Choosing operators to bound an ionization energy: 7 electrons in 7 orbitals of H₃C···Cl···CN with Cl 1.88 Å from C2 and 2.98 Å from C6

The reacting complex H₃C···Cl···CN, with Cl 1.88 Å from C2 and 2.98 Å from C6, in a straight line. Its heavy atoms lie along y. Bond lengths in Å: C6–N 1.14. We keep 7 electrons in 7 localized ROHF/6-31G orbitals of the doublet, and freeze the other 32. Filled in the mean field: 1 = σ(Cl–C2), 2 = πx(C6–N), 3 = πz(C6–N). Half filled: 4 = sp(C6). Empty: 5 = σ*(Cl–C2), 6 = πx*(C6–N), 7 = πz*(C6–N).

Let a_p and b_p remove an up and a down electron from orbital p, and E_pq = a_p†a_q + b_p†b_q. Then H = Σ h_pq E_pq + ½ Σ (pq|rs) (E_pq E_rs − δ_qr E_ps) is defined by these rounded integrals, with h_pq = h_qp and (pq|rs) = (qp|rs) = (rs|pq). Any others are set to zero. That can drop small repulsion integrals. With that and the rounding, this H is only a model of the active space. Energies are in millihartree.
h11 = −1923, h22 = −2650, h33 = −2650, h44 = −2639, h55 = −1293, h66 = −2309, h77 = −2309, h14 = 79, h15 = −124, h26 = −25, h37 = −25, h45 = −58
(11|11) = 552, (11|22) = 125, (11|33) = 125, (11|44) = 167, (11|55) = 501, (11|66) = 131, (11|77) = 131, (22|22) = 527, (22|33) = 485, (22|44) = 431, (22|55) = 122, (22|66) = 530, (22|77) = 491, (33|33) = 527, (33|44) = 431, (33|55) = 122, (33|66) = 491, (33|77) = 530, (44|44) = 650, (44|55) = 163, (44|66) = 478, (44|77) = 478, (55|55) = 524, (55|66) = 128, (55|77) = 128, (66|66) = 556, (66|77) = 513, (77|77) = 556
(14|14) = 5, (15|15) = 134, (23|23) = 21, (24|24) = 27, (26|26) = 162, (27|27) = 16, (34|34) = 27, (36|36) = 16, (37|37) = 162, (45|45) = 4, (46|46) = 46, (47|47) = 46, (67|67) = 22
(11|14) = 26, (11|15) = 11, (11|26) = 18, (11|37) = 18, (11|45) = −14, (22|14) = −19, (22|15) = 20, (22|26) = −39, (22|37) = −35, (22|45) = 20, (33|14) = −19, (33|15) = 20, (33|26) = −35, (33|37) = −39, (33|45) = 20, (44|14) = −33, (44|15) = 32, (44|26) = 110, (44|37) = 110, (44|45) = 34, (55|14) = 26, (55|15) = −52, (55|26) = 18, (55|37) = 18, (55|45) = −19, (66|14) = −22, (66|15) = 22, (66|26) = −22, (66|37) = −21, (66|45) = 24, (77|14) = −22, (77|15) = 22, (77|26) = −21, (77|37) = −22, (77|45) = 24
(12|24) = −2, (12|46) = −2, (13|34) = −2, (13|47) = −2, (14|15) = −7, (14|26) = −7, (14|37) = −7, (14|45) = −3, (15|26) = 5, (15|37) = 5, (15|45) = 13, (16|24) = −2, (16|46) = −3, (17|34) = −2, (17|47) = −3, (23|27) = −2, (23|36) = −2, (23|67) = 20, (24|25) = 2, (24|46) = 31, (24|56) = 2, (25|46) = 2, (26|37) = 130, (26|45) = 8, (27|36) = 16, (34|35) = 2, (34|47) = 31, (34|57) = 2, (35|47) = 2, (37|45) = 8, (46|56) = 3, (47|57) = 3

Let E₁ be the lowest energy of this finite-basis H for 7 electrons with total spin 1/2 (sector 1), and E₂ that for 6 electrons with total spin 0 (sector 2), in the same orbitals. To bound E₂ − E₁ we need both energies from both sides. ⟨H⟩ is linear in the moments γ_pq = ⟨E_pq⟩ and Γ(pq|rs) = ⟨E_pq E_rs⟩ − δ_qr γ_ps, the spin-free one- and two-electron reduced density matrices (RDMs). As H is real, we can take the state to be real, with γ_pq = γ_qp and Γ(pq|rs) = Γ(rs|pq) = Γ(qp|sr). Minimizing ⟨H⟩ over all values of the moments that meet a chosen set of necessary conditions is a semidefinite program, and gives a lower bound (the variational 2-RDM method, or bootstrap).

Our operators are the excitations E_pq, the triplet excitations M_pq = √6 b_p†a_q, the singlet pairs S_pq = b_q a_p + b_p a_q, the triplet pairs T_pq = √6 a_q a_p, the hole pairs S† and T†, and c_p = √2 a_p and c†. The square roots only clear fractions. Averaging a state over all directions of its spin leaves γ and Γ unchanged, so we always do so, for trial states too. Then γ and Γ determine the averages of our operators' products. Normal ordering gives
⟨E_pq†E_rs⟩ = δ_pr γ_qs + Γ(qp|rs)
⟨M_pq†M_rs⟩ = 3δ_pr γ_qs − Γ(qp|rs) − 2Γ(qs|rp)
⟨S_pq†S_rs⟩ = Γ(pr|qs) + Γ(ps|qr)

The N-representability conditions that we impose are:
- Sum rules, two for the number of electrons and one for the total spin: in sector 1, Σ γ_pp = 7, Σ_r Γ(pq|rr) = 6γ_pq and Σ Γ(pq|qp) = −12, and in sector 2, Σ γ_pp = 6, Σ_r Γ(pq|rr) = 5γ_pq and Σ_r Γ(pr|rq) = −γ_pq.
- Box bounds: 0 ≤ γ_pp ≤ 2, 0 ≤ Γ(pp|qq) ≤ 4, and any other γ is within ±1 and Γ within ±2.
- ⟨A†A⟩ ≥ 0 for each single operator A above.
- The square O†O has ⟨O†O⟩ ≥ 0 for every real combination O of the operators in a chosen basis, so that their moment matrix ⟨A†B⟩ is positive semidefinite. It has a block for each type of operator, and the constant 1 counts as type E. Complete blocks give the P (S, T), Q (S†, T†) and G (E, M) conditions.

This H is small enough to diagonalize, so we do that first. To make a trial state for each sector, we take the main kets of its exact lowest state, and optimize and round their amplitudes. Each trial state, which we don't normalize, gives an upper bound. In its kets, pq creates the singlet pair a_p†b_q† + a_q†b_p†, pp creates a_p†b_p†, and a lone p creates a_p†.
ψ₁ = 100|11 22 33 4⟩ − 15|11 22 77 4⟩ − 15|11 33 66 4⟩ − 11|22 33 55 4⟩ − 10|11 22 34 7⟩ − 10|11 24 33 6⟩ − 5|11 26 37 4⟩ + 5|11 66 77 4⟩ − 4|11 22 37 4⟩ + 4|11 23 67 4⟩ − 4|11 26 33 4⟩ + 2|22 55 77 4⟩ + 2|33 55 66 4⟩ − |11 46 77 2⟩ − |11 47 66 3⟩ + |26 37 55 4⟩
Its energy is U₁ ≈ −10691.666, and its correlation energy, counted from its first ket, is 110. The orbitals hold 1.98, 1.92, 1.92, 1.00, 0.02, 0.08 and 0.08 electrons.

ψ₂ = 50|11 22 34⟩ − 9|11 22 47⟩ − 9|11 34 66⟩ + 6|11 23 46⟩ − 5|11 26 47⟩ − 5|22 34 55⟩ + 3|11 26 34⟩ + 3|13 22 44⟩ − 2|11 27 46⟩ + 2|11 47 66⟩ + |22 47 55⟩ + |34 55 66⟩
Its energy is U₂ ≈ −10120.836. The orbitals hold 1.98, 1.91, 0.96, 1.00, 0.02, 0.09 and 0.04 electrons. We also solve each sector with complete blocks beforehand, and use those bounds and the exact energies to decide when to stop.

Each sector's gap is its U minus its lower bound, a gain is a rise of that bound, and the window on E₂ − E₁ is the sum of the two gaps. We use one basis for both sectors. We start with the operators that come nearest to annihilating ψ₁:
Block E: all but the constant, E11, E22, E33, E41, E42, E43, E44, E51, E52, E53, E54, E61, E62, E63, E64, E71, E72, E73 and E74
Block M: all but M41, M42, M43, M44, M51, M52, M53, M54, M61, M62, M63, M64, M71, M72, M73 and M74
Block S: all but S11, S12, S13, S14, S22, S23, S24, S33 and S34
Block S†: all but S45†, S46†, S47†, S55†, S56†, S57†, S66†, S67† and S77†
Block T: all but T12, T13, T14, T23, T24 and T34
Block T†: all but T45†, T46†, T47†, T56†, T57† and T67†
Block c: c5, c6, c7
Block c†: c1†, c2†, c3†
The bounds are then −13631 and −13134.

At each step we look for single operators or groups of up to three that would rule out either sector's minimizer, and shortlist them by cheap estimates that use the trial states. We try each candidate by solving both sectors again, and keep the one that narrows the window most per operator. Those that we show or work through are picked afterwards: the winner, the best for each sector alone, and a sample that favours the better ones. We give each with the lowest eigenvalue that its block would have at each sector's minimizer. It can gain only where that is negative. Choices are made before rounding, and ties or very near ties are broken arbitrarily. Gains, losses and computed bounds follow from the rounded gaps, so a very small gain or loss shows as zero. Moments, matrix entries, weights and other diagnostics are each rounded from unrounded values, so they can disagree in the last digits, or show as zero when small. Numbers are computed in floating point unless they are called proved. Proved bounds are rounded outwards, and their differences come from the printed numbers. By the minimizer we mean the optimal moments, taken near their analytic centre if they aren't unique.

The dual solution is a certificate: it writes ⟨H⟩ as the bound plus nonnegative terms, such as weighted squares. A term's slack is its value in ψ, so the slacks add up to the gap and show where the bound, or ψ, falls short. In a tight certificate, an operator's square can therefore have a large weight only if the operator nearly annihilates ψ. A certificate's split into squares isn't unique, so squares that we quote in different places can come from different splits.

Step 1. The gaps are 2939 and 3013. We try 24 candidates, and show 7.
Sector 2. Terms with most slack, taking at most one from each block: 260(2 + Γ(26|37)) has 483; 162(2 + Γ(37|37)) has 324.
Sector 2. The off-diagonal moments that lower the minimizer's energy most, relative to ψ₂, are Γ(26|37) = −2 (−0.14 in ψ₂; coefficient 260 in ⟨H⟩, counting every term with this moment), Γ(26|44) = −2 (0.02 in ψ₂; coefficient 220 in ⟨H⟩) and Γ(37|44) = −2 (−0.18 in ψ₂; coefficient 220 in ⟨H⟩).
The minimizer in sector 1 has Γ(26|37) = −2 (−0.27 in ψ₁; coefficient 260 in ⟨H⟩), Γ(26|26) = −2 (−0.29 in ψ₁; coefficient 162 in ⟨H⟩), γ22 = 1.01 (1.92 in ψ₁), γ66 = 0.72, γ77 = 0.72, Γ(26|62) = 0.08, Γ(26|73) = −0.26 and Γ(37|73) = 0.08. For O = E62 + 0.8 E26 + 0.8 E37,
⟨O†O⟩ = [γ22 + Γ(26|62)] + 0.64[γ66 + Γ(26|62)] + 0.64[γ77 + Γ(37|73)] + 1.6Γ(26|26) + 1.6Γ(26|37) + 1.28Γ(26|73) = 1.09 + 0.51 + 0.51 − 3.20 − 3.20 − 0.33 = −4.62, against 1.2 in ψ₁.
add | eigenvalue in sector 1 | in sector 2 | gain in sector 1 | in sector 2
E33, E62 | −6.0 | −5.9 | 882 | 1151
E44 | −2.4 | −2.7 | 376 | 412
E62 | −4.0 | −3.9 | 760 | 807
M44 | −9.5 | 0 | 325 | 0
M51, M62, M73 | −17 | −17 | 812 | 1012
S11 | −5.6 | −5.7 | 297 | 340
S46† | −6.0 | −4.2 | 303 | 157
We keep E62, which moves an electron from πx(C6–N) to πx*(C6–N).

Step 2. The gaps are 2179 and 2206. We try 26 candidates, and show 10.
Sector 1. Terms with most slack: 162(2 + Γ(37|37)) has 277; 134(2 + Γ(15|15)) has 239.
The minimizer in sector 2 has Γ(37|44) = −2 (−0.18 in ψ₂; coefficient 220 in ⟨H⟩), Γ(33|37) = 1.34 (0.00 in ψ₂; coefficient −78 in ⟨H⟩), γ33 = 0.65, γ44 = 1.13, Γ(33|33) = 0, Γ(33|44) = 0.60, Γ(37|73) = 0.04 and Γ(44|44) = 0.31. For O = E73 + 0.8 E44 − 0.7 E33,
⟨O†O⟩ = [γ33 + Γ(37|73)] + 0.64[γ44 + Γ(44|44)] + 0.49[γ33 + Γ(33|33)] + 1.6Γ(37|44) − 1.4Γ(33|37) − 1.12Γ(33|44) = 0.69 + 0.92 + 0.32 − 3.20 − 1.88 − 0.67 = −3.82, against 0.71 in ψ₂.
add | eigenvalue 1 | eigenvalue 2 | gain 1 | gain 2
E22, E73 | −5.0 | −5.2 | 525 | 737
E33, E44, E73 | −7.1 | −6.9 | 1216 | 1333
E42, E52, E64 | −4.8 | −3.8 | 139 | 72
E44 | −2.9 | −3.1 | 519 | 512
M41 | −9.0 | −10 | 55 | 103
M43 | −11 | −10 | 300 | 301
M53 | −9.1 | −9.4 | 63 | 140
S11 | −5.6 | −5.7 | 297 | 340
S55† | −5.6 | −5.7 | 323 | 363
T47† | −1.6 | −3.4 | 30 | 140
We keep E44, which counts the electrons in sp(C6).

Step 3. The gaps are 1660 and 1694. We try 22 candidates, and show 8.
Sector 2. Slack in each block or other part of the certificate, leaving out any that rounds to zero: box bounds 1315, single operators 79, E 153, M 75, S 16, S† 24, T 9, T† 23.
Sector 2. Off the diagonal, the energy is lowered most by Γ(37|37) = −2 (0.00 in ψ₂; coefficient 162 in ⟨H⟩), Γ(15|15) = −2 (−0.19 in ψ₂; coefficient 134 in ⟨H⟩) and γ15 = 0.95 (0.00 in ψ₂; coefficient −248 in ⟨H⟩).
The minimizer in sector 2 has Γ(14|37) = 2 (0.00 in ψ₂; coefficient −14 in ⟨H⟩), Γ(37|37) = −2 (0.00 in ψ₂; coefficient 162 in ⟨H⟩), γ33 = 0.71, γ44 = 1.09, γ77 = 0.58, Γ(14|41) = −0.23, Γ(14|73) = 0.00 and Γ(37|73) = 0.03. For O = E73 − 0.7 E14 + 0.7 E37,
⟨O†O⟩ = [γ33 + Γ(37|73)] + 0.49[γ44 + Γ(14|41)] + 0.49[γ77 + Γ(37|73)] − 1.4Γ(14|37) + 1.4Γ(37|37) − 0.98Γ(14|73) = 0.74 + 0.42 + 0.30 − 2.80 − 2.80 + 0.00 = −4.14, against 1.0 in ψ₂.
add | eigenvalue 1 | eigenvalue 2 | gain 1 | gain 2
1 | −1.5 | −1.6 | 233 | 387
E11, E41, E51 | −6.1 | −5.4 | 564 | 621
E22 | −3.0 | −3.2 | 255 | 383
E22, E73 | −5.6 | −5.7 | 697 | 821
E33, E51, E73 | −7.7 | −7.2 | 915 | 1053
E73 | −3.4 | −3.4 | 450 | 473
M44 | −7.8 | 0 | 254 | 0
M53 | −9.3 | −10 | 113 | 209
We keep E73, which moves an electron from πz(C6–N) to πz*(C6–N). The new certificate in sector 2 has E73 in the square of E73 + 0.88 E37 + 0.71 E26 − 0.69 E77 + …, with weight 92, and its cross terms with E73 supply all of the coefficient 162 of Γ(37|37) in ⟨H⟩.

Step 4. The gaps are 1210 and 1221. We try 20 candidates, and show 7.
Sector 2. Terms with most slack: 134(2 + Γ(15|15)) has 242; the square of E62 + 0.93 E26 + 0.86 E37 + 0.84 E73 + … with weight 83 has 149.
The minimizer in sector 2 has Γ(27|36) = −2 (0.01 in ψ₂; coefficient 32 in ⟨H⟩), Γ(22|33) = 0.27 (1.83 in ψ₂), Γ(23|32) = −0.16, Γ(26|37) = −0.22, Γ(66|77) = 0.12 and Γ(67|76) = −0.07. For O = S23 + S67,
⟨O†O⟩ = [Γ(22|33) + Γ(23|32)] + [Γ(66|77) + Γ(67|76)] + 2[Γ(26|37) + Γ(27|36)] = 0.11 + 0.05 − 4.44 = −4.28, against 0.69 in ψ₂.
add | eigenvalue 1 | eigenvalue 2 | gain 1 | gain 2
E22 | −4.0 | −4.0 | 247 | 348
E51 | −2.8 | −2.6 | 226 | 271
M41 | −8.1 | −8.0 | 50 | 93
M42 | −7.7 | −6.9 | 136 | 97
S23 | −2.1 | −2.5 | 138 | 191
S45† | −7.3 | −6.6 | 68 | 61
S55† | −5.8 | −5.8 | 328 | 376
We keep S55†, which puts a singlet pair into σ*(Cl–C2). The new certificate in sector 2 has S55† in the square of S11† + 0.58 S55† + 0.49 S15† − 0.36 S44† + …, with weight 57, and its cross terms with S55† supply all of the coefficient 134 of Γ(15|15) in ⟨H⟩.

Step 5. The gaps are 882 and 845. We try 18 candidates, and show 9.
The minimizer in sector 2 has Γ(22|37) = 2 (−0.33 in ψ₂; coefficient −70 in ⟨H⟩), γ22 = 1.04, γ33 = 1.04, γ77 = 0.43, Γ(22|22) = 0.29, Γ(37|37) = −0.44 and Γ(37|73) = 0.08. For O = E22 − 0.9 E37 − 0.8 E73,
⟨O†O⟩ = [γ22 + Γ(22|22)] + 0.81[γ77 + Γ(37|73)] + 0.64[γ33 + Γ(37|73)] − 3.4Γ(22|37) + 1.44Γ(37|37) = 1.33 + 0.41 + 0.72 − 6.80 − 0.63 = −4.97, against 5.6 in ψ₂.
add | eigenvalue 1 | eigenvalue 2 | gain 1 | gain 2
E11 | −4.4 | −2.9 | 224 | 262
E22 | −3.6 | −3.5 | 232 | 297
E33 | −3.6 | −3.5 | 232 | 297
E72 | −2.5 | −2.7 | 114 | 138
M41 | −8.0 | −7.4 | 51 | 47
M43 | −7.6 | −6.9 | 132 | 96
M44 | −7.0 | 0 | 223 | 0
S14, S22, S33 | −8.3 | −8.3 | 243 | 334
S67† | −1.7 | −1.8 | 58 | 65
We keep E22, which counts the electrons in πx(C6–N). The sum E22 + E66 counts the electrons in πx(C6–N) and πx*(C6–N) together, and that number fluctuates much less than its parts: its variance is 0 in ψ₂, against 0.15 for E22 alone. The new certificate in sector 2 has E22 in the square of E26 + 0.74 E37 + 0.73 E55 − 0.6 E22 − 0.55 E66 + …, with weight 55.

Step 6. The gaps are 650 and 548. We try 18 candidates, and show 6.
Sector 1. Slack by part: box bounds 468, single operators 6, E 123, M 5, S 13, S† 26, T 6, T† 3.
Sector 1. Terms with most slack: 62(2 + Γ(24|46)) has 114; 62(2 + Γ(34|47)) has 114.
The minimizer in sector 2 has Γ(11|11) = 0 (1.97 in ψ₂), Γ(22|55) = 1.34 (0.04 in ψ₂), γ11 = 1.00 (1.98 in ψ₂), γ22 = 1.47, γ55 = 0.92, Γ(11|22) = 1.96, Γ(11|55) = 0.01, Γ(22|22) = 0.99 and Γ(55|55) = 0.01. For O = E11 − 0.9 E22 + 0.7 E55,
⟨O†O⟩ = [γ11 + Γ(11|11)] + 0.81[γ22 + Γ(22|22)] + 0.49[γ55 + Γ(55|55)] − 1.8Γ(11|22) + 1.4Γ(11|55) − 1.26Γ(22|55) = 1.00 + 1.99 + 0.46 − 3.53 + 0.01 − 1.69 = −1.76, against 0.20 in ψ₂.
add | eigenvalue 1 | eigenvalue 2 | gain 1 | gain 2
E11 | −1.2 | −1.4 | 96 | 163
M42 | −6.3 | −5.7 | 62 | 16
M43 | −6.4 | −6.0 | 44 | 14
M44 | −6.3 | 0 | 218 | 0
M63 | −4.5 | −5.1 | 40 | 58
S14, S22, S33 | −8.2 | −8.0 | 144 | 156
We keep E11, which counts the electrons in σ(Cl–C2). The sum E11 + E55 counts the electrons in σ(Cl–C2) and σ*(Cl–C2) together, and that number fluctuates much less than its parts: its variance is 0.0032 in ψ₂, against 0.041 for E11 alone. The new certificate in sector 2 has E11 in the square of E55 + 0.56 E11 − 0.44 E66 + 0.19 E26 + …, with weight 164, and its cross terms with E11 supply 35 of the coefficient 36 of Γ(11|26) in ⟨H⟩.

Step 7. The gaps are 554 and 385. We try 20 candidates, and show 9.
Sector 1. Off the diagonal, the energy is lowered most by Γ(24|46) = −2 (−0.17 in ψ₁; coefficient 62 in ⟨H⟩), Γ(34|47) = −2 (−0.17 in ψ₁; coefficient 62 in ⟨H⟩) and Γ(27|36) = −2 (0.02 in ψ₁; coefficient 32 in ⟨H⟩).
The minimizer in sector 1 has Γ(24|46) = −2 (−0.17 in ψ₁; coefficient 62 in ⟨H⟩), γ44 = 1.41, γ66 = 0.13, Γ(22|66) = 0.12, Γ(26|44) = −0.16, Γ(26|62) = 0.12 and Γ(44|44) = 0.90. For O = M26 − 0.8 M44,
⟨O†O⟩ = [3γ66 − 2Γ(22|66) − Γ(26|62)] + 0.64[3γ44 − 3Γ(44|44)] + 1.6[2Γ(24|46) + Γ(26|44)] = 0.03 + 0.98 − 6.66 = −5.65, against 1.6 in ψ₁.
add | eigenvalue 1 | eigenvalue 2 | gain 1 | gain 2
E43 | −3.3 | −2.3 | 129 | 16
E72 | −2.2 | −2.2 | 87 | 84
M42 | −6.0 | −5.9 | 90 | 17
M44 | −6.3 | 0 | 224 | 0
M51 | −3.8 | −3.9 | 26 | 24
M54, M62, M73 | −9.2 | −9.0 | 110 | 105
S11 | −2.5 | −2.7 | 31 | 31
S33 | −4.5 | −5.1 | 49 | 62
S67† | −1.5 | −1.4 | 61 | 57
We keep M44, which flips the spin in sp(C6).

Step 8. The gaps are 330 and 385. We try 22 candidates, and show 8.
Sector 1. Slack by part: box bounds 228, E 39, M 35, S 4, S† 16, T 6, T† 2.
Sector 1. Off the diagonal, the energy is lowered most by Γ(27|36) = −2 (0.02 in ψ₁; coefficient 32 in ⟨H⟩), Γ(37|37) = −0.60 (−0.29 in ψ₁; coefficient 162 in ⟨H⟩), Γ(26|26) = −0.55 (−0.29 in ψ₁; coefficient 162 in ⟨H⟩) and Γ(27|27) = −2 (0.00 in ψ₁; coefficient 16 in ⟨H⟩).
Sector 2. Slack by part: box bounds 228, E 66, M 28, S 6, S† 32, T 4, T† 21.
Sector 2. Terms with most slack: 32(2 + Γ(27|36)) has 64; the square of E37 + 0.95 E26 + 0.56 E44 + 0.56 E73 + … with weight 131 has 48; 16(2 + Γ(27|27)) has 32.
The minimizer in sector 2 has Γ(36|36) = −2 (0.00 in ψ₂; coefficient 16 in ⟨H⟩), γ33 = 1.18, γ66 = 0.17 and Γ(36|63) = −0.08. For O = E36 + 0.8 E63,
⟨O†O⟩ = [γ66 + Γ(36|63)] + 0.64[γ33 + Γ(36|63)] + 1.6Γ(36|36) = 0.09 + 0.70 − 3.20 = −2.41, against 0.67 in ψ₂.
add | eigenvalue 1 | eigenvalue 2 | gain 1 | gain 2
E41 | −1.6 | −1.5 | 26 | 26
E63 | −2.1 | −2.3 | 85 | 79
E72 | −2.1 | −2.2 | 84 | 84
M42 | −5.6 | −5.9 | 14 | 17
M63 | −4.3 | −4.8 | 64 | 51
M72 | −4.5 | −4.8 | 66 | 58
S23 | −1.5 | −1.8 | 53 | 66
S77† | −4.4 | −4.1 | 55 | 50
We keep E72, which moves an electron from πx(C6–N) to πz*(C6–N).

Step 9. The gaps are 245.9 and 301. We try 18 candidates, and show 7.
Sector 1. Slack by part: box bounds 132, E 51, M 34, S 4, S† 16, T 7, T† 2.
Sector 1. Terms with most slack: 16(2 + Γ(36|36)) has 32; 14(2 − Γ(14|15)) has 28; the square of M37 + 0.99 M26 − 0.79 M44 + 0.27 M77 + … with weight 20 has 28.
The minimizer in sector 2 has γ55 = 0.29 (0.02 in ψ₂), Γ(11|11) = 1.32 (1.97 in ψ₂), γ11 = 1.63, Γ(11|55) = 0.00 and Γ(55|55) = 0.00. For O = E55 + 0.7 E11 − 1.3,
⟨O†O⟩ = [γ55 + Γ(55|55)] + 0.49[γ11 + Γ(11|11)] + 1.69 + 1.4Γ(11|55) − 2.6γ55 − 1.82γ11 = 0.29 + 1.45 + 1.69 + 0.00 − 0.75 − 2.97 = −0.29, against 0.016 in ψ₂.
add | eigenvalue 1 | eigenvalue 2 | gain 1 | gain 2
1 | −0.070 | −0.16 | 47.5 | 78
E41 | −1.5 | −1.5 | 26.9 | 25
E51 | −1.2 | −1.3 | 27.9 | 30
M51 | −3.8 | −4.0 | 25.2 | 23
M63 | −4.0 | −4.4 | 30.5 | 28
S33 | −4.3 | −5.1 | 50.8 | 61
S66† | −4.3 | −4.1 | 48.4 | 47
We keep the constant.

Step 10. The gaps are 198.4 and 223.2. We try 19 candidates, and show 7.
The minimizer in sector 1 has Γ(17|47) = 2 (0.00 in ψ₁; coefficient −6 in ⟨H⟩), γ44 = 1.11, γ77 = 0.12, Γ(17|71) = −0.12 and Γ(47|74) = −0.07. For O = E17 − 0.8 E74,
⟨O†O⟩ = [γ77 + Γ(17|71)] + 0.64[γ44 + Γ(47|74)] − 1.6Γ(17|47) = 0.00 + 0.67 − 3.20 = −2.53, against 0.62 in ψ₁.
add | eigenvalue 1 | eigenvalue 2 | gain 1 | gain 2
E74 | −2.4 | −2.4 | 19.8 | 19.1
M41 | −7.1 | −7.2 | 42.8 | 45.5
M43 | −5.4 | −5.7 | 14.4 | 14.9
M51 | −3.7 | −4.1 | 29.6 | 31.6
M63 | −4.0 | −4.4 | 30.0 | 33.0
S11 | −2.5 | −2.7 | 29.1 | 36.1
S66† | −4.2 | −4.0 | 45.8 | 43.8
We keep S66†, which puts a singlet pair into πx*(C6–N). To see why S22† and S66† go together, note that S22†|11 33 66 4⟩ = S66†|11 22 33 4⟩. These kets have amplitudes −15 and 100 in ψ₁, so they cancel in S22† + 0.15 S66†. Its square averages to 0.0032 in ψ₁, against 0.092 for S22† alone. The new certificate in sector 1 has S66† in the square of S22† + 0.91 S44† + 0.86 S33† + 0.38 S66† + …, with weight 12, and its cross terms with S66† supply all of the coefficient 16 of Γ(36|36) in ⟨H⟩.

Step 11. The gaps are 152.6 and 179.4. We try 18 candidates, and show 9.
The minimizer in sector 2 has Γ(35|47) = −2 (0.00 in ψ₂; coefficient 4 in ⟨H⟩), Γ(17|47) = 2 (0.00 in ψ₂; coefficient −6 in ⟨H⟩), γ11 = 1.76, γ33 = 1.50, γ77 = 0.11, Γ(17|53) = 0.00, Γ(17|71) = −0.07, Γ(35|53) = −0.05 and Γ(47|74) = −0.05. For O = E47 + 0.6 E53 − 0.5 E71,
⟨O†O⟩ = [γ77 + Γ(47|74)] + 0.36[γ33 + Γ(35|53)] + 0.25[γ11 + Γ(17|71)] + 1.2Γ(35|47) − Γ(17|47) − 0.6Γ(17|53) = 0.06 + 0.52 + 0.42 − 2.40 − 2.00 + 0.00 = −3.40, against 0.91 in ψ₂.
add | eigenvalue 1 | eigenvalue 2 | gain 1 | gain 2
E41 | −1.6 | −1.6 | 28.6 | 32.4
E42 | −2.4 | −2.3 | 17.6 | 17.5
E51 | −1.2 | −1.3 | 30.0 | 35.2
E53, E71 | −3.2 | −3.1 | 32.9 | 30.5
M41 | −7.1 | −7.4 | 42.7 | 45.2
M42 | −5.2 | −5.7 | 14.4 | 14.9
M43 | −5.4 | −5.7 | 14.3 | 14.7
S14 | −3.4 | −3.5 | 12.4 | 16.2
S45† | −6.4 | −6.3 | 44.6 | 43.6
We keep S45†, which puts a singlet pair into sp(C6) and σ*(Cl–C2).

Step 12. The gaps are 108.0 and 135.8. We try 15 candidates, and show 8.
The minimizer in sector 1 has Γ(17|34) = 2 (0.00 in ψ₁; coefficient −4 in ⟨H⟩), γ33 = 1.83, γ44 = 1.08, Γ(11|44) = 2.10, Γ(14|37) = 0.30, Γ(14|41) = −1.03, Γ(33|77) = 0.04 and Γ(37|73) = 0.04. For O = M14 + 0.6 M73,
⟨O†O⟩ = [3γ44 − 2Γ(11|44) − Γ(14|41)] + 0.36[3γ33 − 2Γ(33|77) − Γ(37|73)] − 1.2[Γ(14|37) + 2Γ(17|34)] = 0.07 + 1.93 − 5.16 = −3.16, against 2.1 in ψ₁.
add | eigenvalue 1 | eigenvalue 2 | gain 1 | gain 2
E42 | −1.6 | −1.5 | 9.4 | 9.5
E52 | −1.3 | −1.4 | 7.2 | 7.3
E64 | −1.6 | −1.6 | 8.2 | 8.2
E71 | −2.0 | −1.9 | 17.6 | 16.0
M62, M73 | −6.3 | −6.9 | 48.1 | 45.2
M71 | −4.1 | −4.3 | 14.5 | 13.1
M73 | −4.0 | −4.5 | 26.9 | 23.6
M74 | −4.9 | −5.1 | 17.4 | 18.3
We keep M73, which moves an electron from πz(C6–N) to πz*(C6–N) and flips its spin. Note that M37|11 22 77 4⟩ = −M73|11 22 33 4⟩. These kets have amplitudes −15 and 100 in ψ₁, so they cancel in M37 − 0.15 M73. Its square averages to 0.041 in ψ₁, against 0.17 for M37 alone. The new certificate in sector 1 has M73 in the square of M37 + 0.78 M26 + 0.52 M77 − 0.2 M73 + …, with weight 36, and its cross terms with M73 supply 42 of the coefficient 162 of Γ(37|37) in ⟨H⟩.

Step 13. The gaps are 81.1 and 112.2. We try 16 candidates, and show 8.
Sector 1. Terms with most slack: the square of M37 + 0.81 M26 + 0.61 M77 + 0.54 M66 + … with weight 37 has 22; 6.0(2 − Γ(17|47)) has 12.
The minimizer in sector 2 has Γ(25|46) = −2 (0.00 in ψ₂; coefficient 4 in ⟨H⟩), γ44 = 1.05, γ66 = 0.11, Γ(22|66) = 0.04, Γ(26|45) = −0.20, Γ(26|62) = 0.04, Γ(44|55) = 0.08 and Γ(45|54) = 0.04. For O = M26 − 0.7 M54,
⟨O†O⟩ = [3γ66 − 2Γ(22|66) − Γ(26|62)] + 0.49[3γ44 − 2Γ(44|55) − Γ(45|54)] + 1.4[2Γ(25|46) + Γ(26|45)] = 0.21 + 1.45 − 5.88 = −4.22, against 1.7 in ψ₂.
add | eigenvalue 1 | eigenvalue 2 | gain 1 | gain 2
E42 | −1.6 | −1.6 | 10.5 | 9.8
E64 | −1.6 | −1.6 | 8.2 | 8.0
M54 | −2.8 | −3.1 | 8.5 | 9.3
M62 | −3.9 | −4.4 | 21.2 | 21.6
M71 | −3.7 | −3.8 | 9.8 | 10.5
S14 | −3.4 | −3.5 | 12.1 | 15.5
S24 | −1.8 | −1.7 | 9.8 | 10.3
S77† | −2.6 | −2.5 | 15.1 | 13.8
We keep M62, which moves an electron from πx(C6–N) to πx*(C6–N) and flips its spin. Note that M26|11 34 66⟩ = −M62|11 22 34⟩. These kets have amplitudes −9 and 50 in ψ₂, so they cancel in M26 − 0.18 M62. Its square averages to 0.045 in ψ₂, against 0.23 for M26 alone. The new certificate in sector 2 has M62 in the square of M26 + 0.59 M37 − 0.41 M44 + 0.24 M45 − 0.18 M62 + …, with weight 24, and its cross terms with M62 supply all of the coefficient 4 of Γ(25|46) in ⟨H⟩.

Step 14. The gaps are 59.9 and 90.6. We try 16 candidates, and show 9.
Sector 1. Slack by part: box bounds 12, E 15, M 20, S 5, S† 6, T 1, T† 1.
The minimizer in sector 1 has Γ(24|46) = −0.34 (−0.17 in ψ₁; coefficient 62 in ⟨H⟩), Γ(46|64) = −0.10 (−0.03 in ψ₁; coefficient 46 in ⟨H⟩), γ22 = 1.82, γ26 = −0.02, γ66 = 0.11 and Γ(24|42) = −1.00. For O = E46 + 0.4 E42,
⟨O†O⟩ = [γ66 + Γ(46|64)] + 0.16[γ22 + Γ(24|42)] + 0.8[γ26 + Γ(24|46)] = 0.010 + 0.131 − 0.288 = −0.147, against 0.082 in ψ₁.
add | eigenvalue 1 | eigenvalue 2 | gain 1 | gain 2
E42 | −0.15 | −0.12 | 2.7 | 1.8
E63 | −0.073 | −0.18 | 2.2 | 3.6
E71 | −1.3 | −1.3 | 10.4 | 10.7
E74 | −1.6 | −1.6 | 12.7 | 11.3
M71 | −3.7 | −3.8 | 9.8 | 10.3
S14 | −3.4 | −3.4 | 12.0 | 15.1
S22 | −0.12 | −0.19 | 1.9 | 2.9
S24 | −0.13 | −0.12 | 2.3 | 2.4
S77† | −2.6 | −2.5 | 16.0 | 14.6
We keep S77†, which puts a singlet pair into πz*(C6–N). Note that S33†|11 22 77 4⟩ = S77†|11 22 33 4⟩. These kets have amplitudes −15 and 100 in ψ₁, so they cancel in S33† + 0.15 S77†. Its square averages to 0.0032 in ψ₁, against 0.092 for S33† alone. The new certificate in sector 1 has S77† in the square of S44† + 0.6 S33† + 0.53 S22† − 0.3 S14† + 0.19 S77† + …, with weight 27, and its cross terms with S77† supply all of the coefficient −6 of Γ(17|47) in ⟨H⟩.

Step 15. The gaps are 43.9 and 76.0. We try 22 candidates, and show 6.
Sector 1. Terms with most slack: the square of M37 + 0.98 M26 + 0.67 M66 + 0.66 M77 + … with weight 34 has 18; the square of E26 + 0.99 E37 − 0.46 E55 + 0.45 E44 + … with weight 101 has 7.
The minimizer in sector 2 has Γ(15|45) = −0.30 (0.01 in ψ₂; coefficient 26 in ⟨H⟩). For A = E15, B = E54 and C = E11,
⟨A†A⟩ = γ55 + Γ(15|51) = 0.068
⟨A†B⟩ = Γ(15|45) = −0.302, ⟨B†B⟩ = γ44 + Γ(45|54) = 1.07
⟨A†C⟩ = γ15 + Γ(11|15) = 0.24, ⟨B†C⟩ = Γ(11|45) = 0.24, ⟨C†C⟩ = γ11 + Γ(11|11) = 3.50
So O = A + 0.3B − 0.1C has ⟨O†O⟩ = −0.044, against 0.15 in ψ₂.
add | eigenvalue 1 | eigenvalue 2 | gain 1 | gain 2
E43 | −0.14 | −0.13 | 2.8 | 2.1
E54 | −0.070 | −0.12 | 1.1 | 4.9
M63 | −0.14 | −0.51 | 1.3 | 4.5
S11 | −0.035 | −0.18 | 1.0 | 9.9
S24 | −0.13 | −0.12 | 2.3 | 2.2
S46† | −0.14 | −0.074 | 0.8 | 0.2
We keep S11, which takes a singlet pair from σ(Cl–C2). Note that S55|22 34 55⟩ = S11|11 22 34⟩. These kets have amplitudes −5 and 50 in ψ₂, so they cancel in S55 + 0.1 S11. Its square averages to 0.0014 in ψ₂, against 0.039 for S55 alone. The new certificate in sector 2 has S11 in the square of S55 − 0.84 S15 + 0.15 S11 + 0.06 S44 + …, with weight 78, and its cross terms with S11 supply 48 of the coefficient 134 of Γ(15|15) in ⟨H⟩.

Step 16. The gaps are 42.9 and 66.1. We try 23 candidates, and show 7.
The minimizer in sector 2 has Γ(15|45) = −0.44 (0.01 in ψ₂; coefficient 26 in ⟨H⟩), Γ(11|44) = 1.85, Γ(14|41) = −0.68 and Γ(55|55) = 0.03. For O = S55 + 0.6 S14,
⟨O†O⟩ = 2Γ(55|55) + 0.36[Γ(11|44) + Γ(14|41)] + 2.4Γ(15|45) = 0.06 + 0.42 − 1.06 = −0.58, against 0.41 in ψ₂.
add | eigenvalue 1 | eigenvalue 2 | gain 1 | gain 2
E43 | −0.14 | −0.12 | 2.8 | 2.2
E51 | −0.032 | −0.13 | 1.7 | 3.5
E54 | −0.065 | −0.19 | 1.4 | 5.9
M63 | −0.14 | −0.53 | 1.3 | 4.7
S14 | −0.068 | −0.58 | 0.9 | 7.4
S33 | −0.16 | −0.38 | 2.3 | 3.9
T12, T24 | 0 | −0.13 | 0.0 | 0.0
We keep S14, which takes a singlet pair from σ(Cl–C2) and sp(C6).

Step 17. The gaps are 42.0 and 58.7. We try 21 candidates, and show 9.
Sector 1. Off the diagonal, the energy is lowered most by Γ(26|37) = −0.34 (−0.27 in ψ₁; coefficient 260 in ⟨H⟩), Γ(34|47) = −0.36 (−0.17 in ψ₁; coefficient 62 in ⟨H⟩), Γ(26|44) = −0.04 (0.01 in ψ₁; coefficient 220 in ⟨H⟩) and Γ(24|46) = −0.34 (−0.17 in ψ₁; coefficient 62 in ⟨H⟩).
The minimizer in sector 2 has Γ(26|44) = −0.10 (0.02 in ψ₂; coefficient 220 in ⟨H⟩), Γ(24|46) = −0.30 (−0.21 in ψ₂; coefficient 62 in ⟨H⟩), Γ(44|66) = 0.05 (0.09 in ψ₂), Γ(22|44) = 1.50, Γ(24|42) = −0.17 and Γ(46|64) = −0.05. For O = S46 + 0.3 S24,
⟨O†O⟩ = [Γ(44|66) + Γ(46|64)] + 0.09[Γ(22|44) + Γ(24|42)] + 0.6[Γ(24|46) + Γ(26|44)] = 0.000 + 0.120 − 0.240 = −0.120, against 0.034 in ψ₂.
add | eigenvalue 1 | eigenvalue 2 | gain 1 | gain 2
E42 | −0.15 | −0.11 | 2.7 | 1.9
E43 | −0.14 | −0.13 | 2.8 | 2.0
E54 | −0.075 | −0.046 | 1.2 | 2.1
S22 | −0.089 | −0.14 | 1.2 | 2.2
S24 | −0.14 | −0.14 | 2.3 | 2.5
S33 | −0.16 | −0.37 | 2.5 | 4.6
S34 | −0.20 | −0.14 | 2.4 | 2.9
S67† | −0.015 | −0.066 | 0.1 | 0.5
T23 | −0.034 | −0.012 | 0.4 | 0.2
We keep S33, which takes a singlet pair from πz(C6–N). The new certificate in sector 2 has S33 in the square of S77 + 0.69 S44 + 0.66 S66 + 0.29 S33 + …, with weight 14, and its cross terms with S33 supply 11 of the coefficient 16 of Γ(36|36) in ⟨H⟩.

Step 18. The gaps are 39.5 and 54.1. We try 22 candidates, and show 5.
Sector 2. Terms with most slack: the square of E37 + 0.91 E26 + 0.68 E44 − 0.78 + … with weight 132 has 15; the square of M37 + 0.83 M26 − 0.58 M44 + 0.32 M14 + … with weight 22 has 7.
The minimizer in sector 2 has Γ(47|74) = −0.07 (0.04 in ψ₂; coefficient 46 in ⟨H⟩), Γ(34|43) = −0.20 (0.91 in ψ₂; coefficient 27 in ⟨H⟩), Γ(34|47) = −0.32 (−0.16 in ψ₂; coefficient 62 in ⟨H⟩), Γ(33|44) = 1.50, Γ(37|44) = −0.10 and Γ(44|77) = 0.07. For O = S47 + 0.3 S34,
⟨O†O⟩ = [Γ(44|77) + Γ(47|74)] + 0.09[Γ(33|44) + Γ(34|43)] + 0.6[Γ(34|47) + Γ(37|44)] = 0.000 + 0.117 − 0.252 = −0.135, against 0.050 in ψ₂.
add | eigenvalue 1 | eigenvalue 2 | gain 1 | gain 2
E42 | −0.14 | −0.13 | 2.8 | 2.0
M54 | −0.060 | −0.041 | 0.9 | 0.8
S22 | −0.10 | −0.15 | 2.4 | 2.4
S34 | −0.13 | −0.15 | 2.0 | 4.2
S67† | 0 | −0.066 | 0.0 | 0.1
We keep S34, which takes a singlet pair from πz(C6–N) and sp(C6).

Step 19. The gaps are 37.5 and 49.9. We try 22 candidates, and show 6.
Sector 1. Slack by part: E 11.6, M 16.5, S 5.0, S† 2.6, T 1.3, T† 0.5.
The minimizer in sector 2 has Γ(26|44) = −0.12 (0.02 in ψ₂; coefficient 220 in ⟨H⟩), Γ(24|46) = −0.33 (−0.21 in ψ₂; coefficient 62 in ⟨H⟩), Γ(22|44) = 1.33 (1.91 in ψ₂), Γ(24|42) = −0.11, Γ(44|66) = 0.07 and Γ(46|64) = −0.06. For O = S46 + 0.3 S24,
⟨O†O⟩ = [Γ(44|66) + Γ(46|64)] + 0.09[Γ(22|44) + Γ(24|42)] + 0.6[Γ(24|46) + Γ(26|44)] = 0.010 + 0.110 − 0.270 = −0.150, against 0.034 in ψ₂.
add | eigenvalue 1 | eigenvalue 2 | gain 1 | gain 2
E41 | −0.059 | −0.083 | 1.0 | 2.9
M63 | −0.036 | −0.13 | 0.1 | 1.1
S23 | 0 | −0.15 | 0.0 | 3.1
S24 | −0.25 | −0.17 | 5.9 | 3.3
S67† | −0.0047 | −0.084 | 0.0 | 0.2
T13, T34 | −0.0092 | −0.038 | 0.0 | 0.0
We keep S24, which takes a singlet pair from πx(C6–N) and sp(C6). The new certificate in sector 1 has S24 in the square of S46 + 0.32 S24 + 0.11 S56 − 0.03 S16 + …, with weight 59, and its cross terms with S24 supply 37 of the coefficient 62 of Γ(24|46) in ⟨H⟩.

With 19 operators added, the gaps are 31.6 and 46.6. We stop here to keep the program small. Complete blocks would leave 18.30 and 27.41.

The sum-of-squares certificate for the conditions that we chose, rounded to rational numbers and verified in exact arithmetic, proves E₁ ≥ −10723.3. These are some of its main squares:
weight | operator | slack
340 | E11 + 0.98 E55 + 0.27 E44 − 2.4 + … | 0.3
226 | E26 + 0.56 E37 + 0.33 E44 − 0.4 + … | 3.6
153 | E37 + 0.21 E44 + 0.17 E62 − 0.18 + … | 1.3
24 | M26 + 0.85 M37 − 0.32 M44 + 0.28 M22 + … | 2.7

The sum-of-squares certificate for the conditions that we chose, rounded to rational numbers and verified in exact arithmetic, proves E₂ ≥ −10167.5. These are some of its main squares:
weight | operator | slack
200 | E26 + 0.76 E37 + 0.46 E44 − 0.68 + … | 8.0
135 | S11† + 0.12 S55† + 0.07 S14† + 0.03 S15† + … | 0.7
109 | S55 + 0.14 S11 + 0.04 S14 − 0.03 S45 + … | 1.2
22 | M26 + 0.53 M37 − 0.53 M77 − 0.47 M44 + … | 1.1

With the trial states, we have proved −10723.3 ≤ E₁ ≤ −10691.6 and −10167.5 ≤ E₂ ≤ −10120.8, and so 524.1 ≤ E₂ − E₁ ≤ 602.5. In particular, sector 1 is the lower. This holds for this rounded H, and is not a bound for the real molecule. Our earlier diagonalization gave E₂ − E₁ ≈ 570.0.